Lowest level of a polyomino of 17 squares with repulsive walls

· · A · · · ·
· B C · · · ·
D E F · · · ·
G H I J K L M
N · O P Q · ·

In the union of these 17 unit squares, a particle has the energy ∫|∇ψ|² + ∮αψ², so that ∂ψ/∂n + αψ = 0 on the boundary. Here α = 3 on every wall. Bound the lowest eigenvalue λ, in the continuum. How does λ respond to a change of one wall?

Bounds are rounded outwards (lower ones down, upper ones up). Gaps come from the printed bounds.

A constant ψ gives λ ≤ (3×26)/17 = 78/17. Along a straight run of squares, the energy per unit probability is at least the lowest level of an interval with the same length and end coefficients.

direction | runs | length | α at the ends | level ≥
along x | A, N | 1 | 3, 3 | 3.906
along x | BC | 2 | 3, 3 | 1.421
along x | DEF, OPQ | 3 | 3, 3 | 0.741
along x | GHIJKLM | 7 | 3, 3 | 0.168
along y | ACFIO | 5 | 3, 3 | 0.308
along y | BEH, DGN | 3 | 3, 3 | 0.741
along y | JP, KQ | 2 | 3, 3 | 1.421
along y | L, M | 1 | 3, 3 | 3.906

No square's two runs are cheaper than I's, so slicing gives λ ≥ 0.476.

From above, try a piecewise bilinear ψ with these corner values:

 ·  ·  0  0  ·  ·  ·  ·
 ·  1  4  2  ·  ·  ·  ·
 1  8 16  5  ·  ·  ·  ·
 4 16 20  8  3  1  0  0
 3  5  8 14  9  2  0  0
 1  0  1  4  3  1  ·  ·

Summed over A to Q, ∫|∇ψ|² = (64 + 748 + 672 + 748 + 448 + 868 + 610 + 868 + 432 + 366 + 220 + 16 + 0 + 84 + 564 + 454 + 220)/6 = 3691/3 and ∫ψ² = (112 + 2260 + 1956 + 2260 + 8320 + 5836 + 2044 + 5836 + 5760 + 2784 + 610 + 28 + 0 + 222 + 1920 + 2248 + 610)/36 = 21403/18. The integral of ψ² is 847/3 where α = 3. So λ ≤ 37392/21403 ≤ 1.748.

Hersch's method gives each shared edge its own number p, and adds p∫ψ² over that edge to the energy on one side and −p∫ψ² on the other, which changes nothing in total. Each square then separates into intervals with these Robin coefficients at their ends (α at walls), and λ is at least the lowest square's level. The table gives each interval's two coefficients and its ground state, with rounded constants and coordinates measured within the square, and adds up the exact levels, each rounded down.

square | x ends: ground state | y ends: ground state | level ≥
A | (3, 3): sin(1.98x + 0.58) | (−1.6, 3): sinh(1.56(1−y) + 0.57) | 3.906 − 2.420 = 1.486
B | (3, 0.08): sin(1.24x + 0.39) | (−0.78, 3): sinh(0.263(1−y) + 0.088) | 1.543 − 0.070 = 1.473
C | (−0.08, 3): sin(1.14(1−x) + 0.36) | (−0.52, 1.6): sin(0.426(1−y) + 0.26) | 1.295 + 0.181 = 1.476
D | (3, −0.81): sinh(0.373x + 0.13) | (0.13, 3): sin(1.27(1−y) + 0.40) | −0.140 + 1.617 = 1.477
E | (0.81, 0.1): cos(0.867x − 0.75) | (0.09, 0.78): cos(0.849y − 0.11) | 0.750 + 0.720 = 1.470
F | (−0.1, 3): sin(1.12(1−x) + 0.36) | (−0.19, 0.52): cos(0.456y + 0.39) | 1.262 + 0.207 = 1.469
G | (3, −0.44): sin(0.809x + 0.26) | (1.6, −0.13): sin(0.911y + 0.52) | 0.655 + 0.830 = 1.485
H | (0.44, −0.15): cos(0.452x − 0.77) | (3, −0.09): sin(1.13y + 0.36) | 0.204 + 1.278 = 1.482
I | (0.15, 0.57): cos(0.802x − 0.18) | (0.78, 0.19): cos(0.913y − 0.71) | 0.643 + 0.832 = 1.475
J | (−0.57, 0.65): sinh(0.532(1−x) + 1.2) | (0.23, 3): sin(1.33(1−y) + 0.42) | −0.284 + 1.758 = 1.474
K | (−0.65, 1.56): sinh(0.283(1−x) + 0.18) | (0.09, 3): sin(1.25(1−y) + 0.39) | −0.080 + 1.558 = 1.478
L | (−1.56, 1.6): sinh(1.56(1−x) + 2.2) | (3, 3): sin(1.98y + 0.58) | −2.428 + 3.906 = 1.478
M | (−1.6, 3): sinh(1.56(1−x) + 0.57) | (3, 3): sin(1.98y + 0.58) | −2.420 + 3.906 = 1.486
N | (3, 3): sin(1.98x + 0.58) | (3, −1.6): sinh(1.56y + 0.57) | 3.906 − 2.420 = 1.486
O | (3, 0.08): sin(1.24x + 0.39) | (3, −0.78): sinh(0.263y + 0.088) | 1.543 − 0.070 = 1.473
P | (−0.08, 0.66): cos(0.663x + 0.12) | (3, −0.23): sin(1.02y + 0.33) | 0.439 + 1.042 = 1.481
Q | (−0.66, 3): sin(0.448(1−x) + 0.15) | (3, −0.09): sin(1.13y + 0.36) | 0.201 + 1.278 = 1.479

Hence λ ≥ 1.469, set by F. Subdividing tightens this. Each row below uses the optimal p on its grid for the lower bound, and Rayleigh–Ritz with piecewise biquadratic functions for the upper one. Graded parts grow as 1:3:5:… from both ends.

parts per side | numbers p | functions | lower | upper | gap/upper | time
1 | 21 | 95 | 1.476 | 1.539 | 4.1% | 9 ms
2 equal | 110 | 325 | 1.511 | 1.535 | 1.6% | 20 ms
4 graded | 492 | 1193 | 1.5257 | 1.5328 | 0.46% | 50 ms
8 graded | 2072 | 4561 | 1.5307 | 1.5326 | 0.12% | 0.1 s
16 graded | 8496 | 17825 | 1.53207 | 1.53256 | 0.032% | 0.6 s

With a single wall changed, the same two methods give these enclosures of λ, for seven of the 16 walls.

wall | α | lower | upper
top of JKLM | 3 → 0 | 1.091 | 1.093
left of A | 3 → 0 | 1.514 | 1.516
top of D | 3 → 0 | 1.422 | 1.424
right of Q | 3 → 0 | 1.507 | 1.509
right of N | 3 → 0 | 1.508 | 1.509
left of O | 3 → 0 | 1.427 | 1.429
top of A | 3 → 0 | 1.529 | 1.531